Temple and Schur bounds for Cu₅ as a triangular bipyramid

All 5 sites are Cu²⁺ (s = 1/2). H = Σ J Sᵢ·Sⱼ over 9 bonds (model values, cm⁻¹):
J = 110 on 2–4
J = 100 on 1–4, 1–5, 3–4, 3–5
J = 90 on 2–5
J = 20 on 1–2, 1–3, 2–3
Bound E(S), the lowest energy of total spin S, and find the ground state's spin.

Bounds are rounded outwards (lower ones down, upper ones up), and the squared elements w and the terms of Schur's sum are rounded up. Errors and differences come from the printed numbers.

With S(…) summing spins, H is H₀ = 20 S₁·S₃ + 20 S(1,3)·S₂ + 100 S(1,2,3)·S(4,5) plus V = 10 S₂·S₄ − 10 S₂·S₅. If S(1,3), S(1,2,3) and S(4,5) have spins a, b and c, H₀ has Kambe's levels ε = −40 b(b+1) − 50 c(c+1) + 50 S(S+1) − 22.5. Piece by piece,
  10 S₂·S₄ ≥ −10×(1/2)×(1/2 + 1) = −7.5
  −10 S₂·S₅ ≥ −10×(1/2)×(1/2) = −2.5
So V ≥ −7.5 − 2.5 = −10.

By Weyl, a sector's nth level is at least its nth ε − 10; ρ is this bound for n = 2. Its first Kambe state has ⟨H⟩ = η ≥ E, where each bond of V adds J × projection factors × the dot product of the groups it joins. V's squared elements w to other states follow from 6j symbols, and only nonzero ones are listed. Temple gives E ≥ η − Σw/(ρ − η) if η < ρ. The Schur complement gives E ≥ L if L < ρ and Σ w/(ε − 10 − L) ≤ η − L.

S = 1/2, 5 multiplets: (a, b, c) = (1, 3/2, 1) at ε = −235, (0, 1/2, 1) at −115, (1, 1/2, 1) at −115, (0, 1/2, 0) at −15, …
  η = −235 + 10×(1/3)×(1/2)×(−5/2) − 10×(1/3)×(1/2)×(−5/2) = −235, and ρ = −125.
  To (1, 1/2, 0) at −15: w = (10 + 10)²×1/6 < 66.67
  Temple: E ≥ −235 − 66.67/110 ≥ −235.607.
  Schur: L = −235.317 works, as 66.67/210.317 ≤ 0.317 ≤ 0.317.

S = 3/2, 4 multiplets: (a, b, c) = (1, 3/2, 1) at ε = −85, (1, 3/2, 0) at 15, (0, 1/2, 1) at 35, (1, 1/2, 1) at 35.
  η = −85 + 10×(1/3)×(1/2)×(−1) − 10×(1/3)×(1/2)×(−1) = −85, and ρ = 5.
  To (1, 3/2, 0) at 15: w = (10 + 10)²×5/48 < 41.67
  Temple: E ≥ −85 − 41.67/90 ≥ −85.463.
  Schur: L = −85.461 works, as 41.67/90.461 ≤ 0.4607 ≤ 0.461.

Diagonalization certifies −235.3028 ≤ E(1/2) ≤ −235.3027. Errors from that upper end, relative to η − E ≈ −235 + 235.3027 = 0.3027, with Schur and Ritz keeping the lowest Kambe states exactly:
  Weyl: ≥ −245 (3204%)
  Temple: ≥ −235.607 (101%)
  1 state: ≥ −235.317 (4.7%), ≤ −235 (100%)
  3 states: ≥ −235.318 (5.1%), ≤ −235.000 (100%)
Schur's bound holds at every size, but need not rise with it.

For other spins Weyl gives E(5/2) ≥ 155 from (1, 3/2, 1). So S = 1/2 is lowest, by between −85.461 + 235.3027 = 149.8417 and −85 + 235.3028 = 150.3028 cm⁻¹.